Li₃⁸⁺ as an isosceles triangle with an apex of 120°: a lower bound from the local energy, built term by term

An electron moves around these fixed nuclei, with positions (x, y, z) in bohr:
  1: charge 3 at (−0.33, 0, 0)
  2: charge 3 at (0.17, 0.87, 0)
  3: charge 3 at (0.17, −0.87, 0)
E is the ground-state energy. In atomic units, without the constant repulsion between the nuclei, H = −∇²/2 + V, where V is the sum over the nuclei of −(charge)/(distance from the nucleus). Write Δ for ∇².
A variational calculation with many Gaussians gives E ≈ −10.908 (computed). The task is to prove a lower bound without a basis set.

Terms that are alike share a coefficient, and are written as sums:
  Σ is over all the nuclei
  Σ_A is over nucleus 1
  Σ_B is over nuclei 2 and 3
  Σ_K is over the pairs (1, 2) and (1, 3), 1.0 apart
  Σ_L is over the pair (2, 3), 1.7 apart
  Σ_T is over the triple (1, 2, 3)
Inside a sum, a, b and d are the electron's distances from the first, second and third nucleus. So |∇a| = 1 and Δa = 2/a, and c = ∇a·∇b is the cosine of the angle between the directions to the two nuclei. Also r² = x² + y² + z².

The local energy of φ = exp(−S) is
  W = Hφ/φ = V + ΔS/2 − |∇S|²/2.
For any state ψ, integration by parts gives ⟨ψ|H − W|ψ⟩ = ∫|∇ψ − ψ∇φ/φ|²/2 ≥ 0, so E ≥ inf W (Barta's inequality). Here S must be finite inside the region. It may have cusps, but no kink across a surface, which would add a delta function to W. W is concave in the coefficients of S, so optimizing them is a convex problem with one constraint for each configuration, and only a few constraints are active. Adding a multiple of f to S changes W at the rate Δf/2 − ∇S·∇f. It can raise the best bound by at most its coefficient times the sum of these rates, weighted by the active constraints' Lagrange multipliers. Limits are for ε → 0⁺. Where W diverges, the constraint is that its leading coefficient is not negative, and the rates are those of that coefficient. The rates use the printed coefficients. Multipliers and optimized values are only computed. The multipliers add up to 1, apart from those where W diverges, and negligible ones are left out. “Proved” means that W ≥ the bound was verified for all configurations by interval arithmetic on boxes, with 1/r as a coordinate far away, and with each pole bounded through its coefficient. Proved bounds are rounded down, and the gaps and their percentages come from the bounds and E as printed.

Start with S = α Σ_A(a) + β Σ_B(a), a product of orbitals on all the nuclei. W's poles at the nuclei must not be negative, so α ≥ 3 and β ≥ 3. But far away all the ∇a are parallel, so |∇S|² tends to at least 81, and the best bound is only −81/2. S needs each cusp only near its own nucleus.

Each new term comes from a scan of simple ones, with additive constants sized from the variational calculation. Every candidate in turn is added, with all the coefficients roughly optimized, and one is picked by how close its bound comes to the computed E, with a penalty for a long formula. The other candidates shown are sampled afterwards, favouring those that gain, but leaving out any that beat it or nearly tie. Pairs of the candidates shown are tried too, though some may be skipped. A pair is kept only if it looks clearly better than those tried that include the term picked and have no tiny coefficient. The search also tries dropping a term that it added earlier. These tries are reported only when they are adopted.

Round 1. About 140 candidates are tried for a term γf, including these:
  f = ln(Σ(1/(1 + a²))), for which, with m for the sum, ∇m = Σ((−2a/(1 + a²)²)∇a), Δm = Σ(8a²/(1 + a²)³ − 6/(1 + a²)²) and Δf = Δm/m − |∇m|²/m².
  f = Σ_L(ln(a² + b²)), Δf = Σ_L(12/(a² + b²) − 4a²/(a² + b²)² − 4b²/(a² + b²)² − 8abc/(a² + b²)²).
  f = Σ_K(a/(a + b)), Δf = Σ_K(2/(a(a + b)) − 2(2 + c)/(a + b)² − 2a/(b(a + b)²) + 4a(1 + c)/(a + b)³).
  f = ln(2 Σ_A(exp(−2.5a)) + Σ_B(exp(−2.5a))).
  f = Σ_K((a − b)²), Δf = Σ_K(12 − 4a/b − 4b/a − 4c).
  f = Σ_L((a − b)²), Δf = Σ_L(12 − 4a/b − 4b/a − 4c).
With all the coefficients optimized again:
  f | best γ | bound
  ln(Σ(1/(1 + a²))) | no gain (meaning under about 1% of what is left to gain)
  Σ_L(ln(a² + b²)) | no gain
  Σ_K(a/(a + b)) | no gain
  ln(2 Σ_A(exp(−2.5a)) + Σ_B(exp(−2.5a))) | −1.3 | −11.20
  Σ_K((a − b)²) | −0.68 | −12.31
  Σ_L((a − b)²) | −0.71 | −15.33
Keep ln(2 Σ_A(exp(−2.5a)) + Σ_B(exp(−2.5a))), so that S = α Σ_A(a) + β Σ_B(a) + γ ln(2 Σ_A(exp(−2.5a)) + Σ_B(exp(−2.5a))).
With γ = −1.275, β = 0.32 and α = 0.13, E ≥ −11.21 is proved, which leaves a gap of 0.30 to the computed E.
At the optimum, the active constraints are:
  (1) (−0.29, 0.61, 0), 0.53 from nucleus 2: multiplier 0.84
  (2) (−0.55, 0, 0), 0.22 from nucleus 1: multiplier 0.1
  (3) (0.13, 0.98, 0), 0.12 from nucleus 2: multiplier 0.06

Round 2. About 140 candidates are tried for a term δf, including these:
  f = Σ_A(ln(1 + a)), Δf = Σ_A(2/(a(1 + a)) − 1/(1 + a)²).
  f = Σ_K(1/(0.5 + ab)), Δf = Σ_K(−2a/(b(0.5 + ab)²) − 2b/(a(0.5 + ab)²) − 2c/(0.5 + ab)² + 2a²/(0.5 + ab)³ + 2b²/(0.5 + ab)³ + 4abc/(0.5 + ab)³).
  f = Σ_L((a − b)⁴), Δf = Σ_L(8(a − b)³/a − 8(a − b)³/b + 24(1 − c)(a − b)²).
  f = ln(Σ(a)), for which, with m for the sum, ∇m = Σ((1)∇a), Δm = Σ(2/a) and Δf = Δm/m − |∇m|²/m².
  f = Σ_L((a − b)²/(a + b)²), Δf = Σ_L(4(a − b)/(a(a + b)²) − 4(a − b)/(b(a + b)²) + 4(1 − c)/(a + b)² − 4(a − b)²/(a(a + b)³) − 4(a − b)²/(b(a + b)³) + 12(1 + c)(a − b)²/(a + b)⁴).
  f = Σ_L(ln(0.5 + (a − b)²)), Δf = Σ_L(4(a − b)/(a(0.5 + (a − b)²)) − 4(a − b)/(b(0.5 + (a − b)²)) + 4(1 − c)/(0.5 + (a − b)²) + 8(a − b)²(c − 1)/(0.5 + (a − b)²)²).
With all the coefficients optimized again:
  f | rates at (1), (2), (3) | weighted sum | best δ | bound
  Σ_A(ln(1 + a)) | −0.18, 0.42, −1.1 | −0.18 | −0.33 | −11.163
  Σ_K(1/(0.5 + ab)) | 1.3, 2.9, −7.3 | 0.94 | 0.013 | −11.195
  Σ_L((a − b)⁴) | 2.5, 0, −160 | −7.5 | −0.0093 | −11.155
  ln(Σ(a)) | −0.13, −1.2, −0.61 | −0.27 | −0.39 | −11.114
  Σ_L((a − b)²/(a + b)²) | −0.63, 0.47, −6.0 | −0.84 | −0.016 | −11.190
  Σ_L(ln(0.5 + (a − b)²)) | −4.5, 4.7, −7.9 | −3.8 | −0.0025 | −11.194
Keep ln(Σ(a)), so that S = α Σ_A(a) + β Σ_B(a) + γ ln(2 Σ_A(exp(−2.5a)) + Σ_B(exp(−2.5a))) + δ ln(Σ(a)).
With δ = −0.4, γ = −1.28, β = 0.493 and α = 0.244, E ≥ −11.12 is proved, which leaves a gap of 0.21.
At the optimum, the active constraints are:
  (1) (0.05, 0.3, 0), 0.48 from nucleus 1: multiplier 0.37
  (2) (−0.3, 0.65, 0), 0.52 from nucleus 2: multiplier 0.31
  (3) (0.02, 1.13, 0), 0.30 from nucleus 2: multiplier 0.22
  (4) (−0.47, 0, 0), 0.14 from nucleus 1: multiplier 0.1

Round 3. About 130 candidates are tried for a term ηf, including these:
  f = Σ_L((a − b)⁴).
  f = Σ_K(b/(0.1 + a)), Δf = Σ_K(2/(b(0.1 + a)) − 2b/(a(0.1 + a)²) − 2c/(0.1 + a)² + 2b/(0.1 + a)³).
  f = ln(Σ(1/(0.2 + a)⁴)), for which, with m for the sum, ∇m = Σ((−4/(0.2 + a)⁵)∇a), Δm = Σ(20/(0.2 + a)⁶ − 8/(a(0.2 + a)⁵)) and Δf = Δm/m − |∇m|²/m².
  f = z²/(0.5 + r²), Δf = 2/(0.5 + r²) − 14z²/(0.5 + r²)² + 8r²z²/(0.5 + r²)³.
  f = ln(Σ(exp(−2.5a))), for which, with m for the sum, ∇m = Σ((−2.5 exp(−2.5a))∇a), Δm = Σ((6.25 − 5/a) exp(−2.5a)) and Δf = Δm/m − |∇m|²/m².
  f = Σ_K(b/(1 + a)), Δf = Σ_K(2/(b(1 + a)) − 2b/(a(1 + a)²) − 2c/(1 + a)² + 2b/(1 + a)³).
With all the coefficients optimized again:
  f | rates at (1), (2), (3), (4) | weighted sum | best η | bound
  Σ_L((a − b)⁴) | 6.2, 2.5, −51, 0 | −8.2 | −0.0098 | −11.069
  Σ_K(b/(0.1 + a)) | 12, 4.2, 0.37, −9.4 | 4.9 | no gain
  ln(Σ(1/(0.2 + a)⁴)) | 9.3, 7.6, 12, −24 | 6.0 | 0.00077 | −11.111
  z²/(0.5 + r²) | 1.7, 0.99, 0.56, 1.4 | 1.2 | 0.027 | −11.085
  ln(Σ(exp(−2.5a))) | −0.56, 0.64, 1.9, −6.7 | −0.26 | no gain
  Σ_K(b/(1 + a)) | 2.3, 0.25, −0.73, −7.5 | 0.018 | no gain
Keep Σ_L((a − b)⁴), so that S = α Σ_A(a) + β Σ_B(a) + γ ln(2 Σ_A(exp(−2.5a)) + Σ_B(exp(−2.5a))) + δ ln(Σ(a)) + η Σ_L((a − b)⁴).
With η = −0.01, δ = −0.4, γ = −1.17, β = 0.505 and α = 0.5, E ≥ −11.074 is proved, which leaves a gap of 0.17.
At the optimum, the active constraints are:
  (1) (0.07, 0.33, 0), 0.52 from nucleus 1: multiplier 0.51
  (2) (−0.54, 0, 0), 0.21 from nucleus 1: multiplier 0.3
  (3) (0.39, 1.13, 0), 0.34 from nucleus 2: multiplier 0.13
  (4) (−0.58, 0.68, 0), 0.72 from nucleus 1: multiplier 0.06

Round 4. About 130 candidates are tried for a term ζf, including these:
  f = ln(Σ(1/(1 + a²))).
  f = Σ_L(ab/(0.1 + a + b)), Δf = Σ_L(2a/(b(0.1 + a + b)) + 2b/(a(0.1 + a + b)) + 2c/(0.1 + a + b) − 2a(2 + c)/(0.1 + a + b)² − 2b(2 + c)/(0.1 + a + b)² + 4ab(1 + c)/(0.1 + a + b)³).
  f = Σ_K(b/(0.5 + a)), Δf = Σ_K(2/(b(0.5 + a)) − 2b/(a(0.5 + a)²) − 2c/(0.5 + a)² + 2b/(0.5 + a)³).
  f = z²/(0.5 + r²).
  f = Σ_T(ln(a² + b² + d²)).
  f = ln(1.5 Σ_A(exp(−6a)) + Σ_B(exp(−6a))).
  f = Σ_K((a − b)²).
With all the coefficients optimized again:
  f | rates at (1), (2), (3), (4) | weighted sum | best ζ | bound
  ln(Σ(1/(1 + a²))) | −1.1, 0.13, 1.2, 1.2 | −0.29 | −0.076 | −11.059
  Σ_L(ab/(0.1 + a + b)) | 0.76, −0.95, −1.1, −0.58 | −0.075 | no gain
  Σ_K(b/(0.5 + a)) | 4.2, −5.3, −0.13, 0.91 | 0.59 | no gain
  z²/(0.5 + r²) | 1.6, 1.3, 0.52, 0.77 | 1.3 | 0.019 | −11.046
  Σ_T(ln(a² + b² + d²)) | 3.0, −1.9, −3.9, −2.9 | 0.28 | no gain
  ln(1.5 Σ_A(exp(−6a)) + Σ_B(exp(−6a))) | 7.3, −6.8, 6.8, 14 | 3.4 | 0.017 | −11.034
  Σ_K((a − b)²) | 4.4, −7.8, −3.7, 0.094 | −0.57 | −0.062 | −11.051
Keep ln(1.5 Σ_A(exp(−6a)) + Σ_B(exp(−6a))), so that S = α Σ_A(a) + β Σ_B(a) + γ ln(2 Σ_A(exp(−2.5a)) + Σ_B(exp(−2.5a))) + δ ln(Σ(a)) + η Σ_L((a − b)⁴) + ζ ln(1.5 Σ_A(exp(−6a)) + Σ_B(exp(−6a))).
With ζ = 0.017, η = −0.01, δ = −0.46, γ = −1.23, β = 0.515 and α = 0.49, E ≥ −11.037 is proved, which leaves a gap of 0.13.
At the optimum, the active constraints are:
  (1) (0.11, 0.13, 0), 0.46 from nucleus 1: multiplier 0.43
  (2) (−0.53, 0, 0), 0.20 from nucleus 1: multiplier 0.29
  (3) (0.46, 1.1, 0), 0.37 from nucleus 2: multiplier 0.15
  (4) (0.09, 0.55, 0), 0.33 from nucleus 2: multiplier 0.09
  (5) (−0.33, 0.98, 0.16), 0.54 from nucleus 2: multiplier 0.04

Round 5. About 130 candidates are tried for a term κf, including these:
  f = Σ_L(1/(a + b)), Δf = Σ_L(−2/(a(a + b)²) − 2/(b(a + b)²) + 4(1 + c)/(a + b)³).
  f = Σ_K(1/(a² + b²)), Δf = Σ_K(−12/(a² + b²)² + 8a²/(a² + b²)³ + 8b²/(a² + b²)³ + 16abc/(a² + b²)³).
  f = z²/√(0.5 + r²), Δf = −7z²/((0.5 + r²)√(0.5 + r²)) + 3r²z²/((0.5 + r²)²√(0.5 + r²)) + 2/√(0.5 + r²).
  f = ln(Σ(1/(1 + a²))).
  f = z²/(0.5 + r²)², Δf = 2/(0.5 + r²)² − 28z²/(0.5 + r²)³ + 24r²z²/(0.5 + r²)⁴.
With all the coefficients optimized again:
  f | rates at (1), (2), (3), (4), (5) | weighted sum | best κ | bound
  Σ_L(1/(a + b)) | −0.87, 0.68, 0.98, −1.2, 0.73 | −0.11 | −0.074 | −11.030
  Σ_K(1/(a² + b²)) | −2.74, 6.41, 4.26, −13.4, 4.83 | 0.31 | no gain
  z²/√(0.5 + r²) | 1.4, 1.1, 0.72, 1.1, 0.56 | 1.2 | 0.033 | −11.011
  ln(Σ(1/(1 + a²))) | −0.69, 0.073, 1.3, −1.5, 1.1 | −0.17 | −0.044 | −11.029
  z²/(0.5 + r²)² | 3.6, 1.6, 0.27, 1.5, 0.32 | 2.2 | 0.0094 | −11.018
Keep z²/√(0.5 + r²), so that S = α Σ_A(a) + β Σ_B(a) + γ ln(2 Σ_A(exp(−2.5a)) + Σ_B(exp(−2.5a))) + δ ln(Σ(a)) + η Σ_L((a − b)⁴) + ζ ln(1.5 Σ_A(exp(−6a)) + Σ_B(exp(−6a))) + κz²/√(0.5 + r²).
With κ = 0.033, ζ = 0.012, η = −0.009, δ = −0.44, γ = −1.212, β = 0.502 and α = 0.49, E ≥ −11.014 is proved, which leaves a gap of 0.11.

In all, S = 0.49 Σ_A(a) + 0.502 Σ_B(a) − 1.212 ln(2 Σ_A(exp(−2.5a)) + Σ_B(exp(−2.5a))) − 0.44 ln(Σ(a)) − 0.009 Σ_L((a − b)⁴) + 0.012 ln(1.5 Σ_A(exp(−6a)) + Σ_B(exp(−6a))) + 0.033z²/√(0.5 + r²)
gives E ≥ −11.014. The gap is 0.97% of the binding energy, −E.